C–H stretches of 3-iodopropyne with 3 quanta

In 3-iodopropyne (SMILES C#CCI), take 2 C–H bonds that share their C atom, namely those of the CH₂ group, and no other motion. With Δrᵢ a bond's extension and Morse parameters a = 1.95 Å⁻¹, let xᵢ = aᵢΔrᵢ ∈ ℝ, pᵢ = −i∂/∂xᵢ and yᵢ = 1 − exp(−xᵢ). Masses, angles and B3LYP/def2-SVP force constants, rounded, give in cm⁻¹

H = 68.9(p₁² + p₂²) − 3.61p₁p₂ + 35800(y₁² + y₂²) + 360y₁y₂.

With eigenvalues E₀ ≤ E₁ ≤ … counted by multiplicity, enclose the cluster E₆ to E₉, in which the bonds share 3 quanta. All claims are about this model, not about experiment.

Bounds, including derived ones and the highest Ritz value, are rounded outwards (lower ones down, upper ones up), and the fraction paid for each cross term is rounded up. Percentages come from the printed numbers.

Uncoupled, the Morse levels are 3141.095(v + ½) − 68.9(v + ½)². In products of those states the cluster's diagonal energies are 11704.3 for |30⟩, |03⟩; 11981.3 for |21⟩, |12⟩. Moving one quantum gives elements such as ⟨30|H|21⟩ = −50.0 and ⟨21|H|12⟩ = −57.8; for harmonic bonds 1 and 2 with a single quantum it would be −1.805·22.79 + 180/22.79 = −33.2, where 22.79 is √(35800/68.9). The eigenvalues of this block are the usual local-mode estimate, and are not bounds.

To count levels, pay for each cross term out of its two squares (2|ab| ≤ a² + b²). That leaves 0.973 of the pᵢ² terms and 0.994 of the yᵢ² terms, so H is at least a sum of Morse oscillators with levels 3089.091(v + ½) − 67.0397(v + ½)². It gives E₆ ≥ 11518.3, which is 173 too low. But it has just 10 states with at most 3 quanta, and the lowest of the others, |04⟩, proves E₁₀ ≥ 14071.1.

That is 2025 above the highest Ritz value in those 10 products, 12046.51, so Temple's inequality, with that Ritz vector's variance, gives E₉ ≥ 12040.75. For the other levels it would divide by spacings inside the cluster. Lehmann's method needs only the outer gap: if (H − λ)(H − 14071.1) is negative on a j-dimensional space, then E_(10−j) > λ. The table gives the distance between Lehmann's and Ritz's bounds before rounding (but with their floating-point margins), for three levels and for the widest in the cluster, which is also given relative to the cluster's spread of 353.

quanta in the basis | functions | E₀ | E₆ | E₉ | widest | widest/spread | time
≤ 3 | 10 | 0.0015 | 3.6 | 5.7 | 6.1 | 1.7% | 20 ms
≤ 5 | 21 | 1.5×10⁻⁵ | 0.66 | 0.43 | 1.1 | 0.31% | 20 ms
≤ 7 | 36 | 4.9×10⁻⁷ | 0.016 | 0.0098 | 0.020 | 0.0057% | 30 ms
≤ 9 | 55 | 1.5×10⁻⁷ | 0.00058 | 0.00039 | 0.00058 | 0.00016% | 40 ms

The best enclosures are 3106.44596 ≤ E₀ ≤ 3106.44597 and the following. The last column is the Ritz state's weight on products with all quanta in one bond, uncertified.

level | enclosure | block's eigenvalue | which is | weight
E₆ | [11691.0646, 11691.0653] | 11692.42 | too high | 0.95
E₇ | [11696.3619, 11696.3626] | 11697.77 | too high | 0.98
E₈ | [11933.7197, 11933.7204] | 11935.32 | too high | 0.05
E₉ | [12044.4231, 12044.4236] | 12045.84 | too high | 0.02

The same calculation encloses the lower clusters. The lowest 2 levels of a cluster span [62.160, 62.161] with 1 quantum, [24.876, 24.877] with 2 and [5.2966, 5.2980] with 3. So for these C–H bonds the span provably shrinks from 1 to 3 quanta.

Gaps and ratios use the printed bounds unless stated. Intermediate decimals and uncertified values are each rounded from full precision.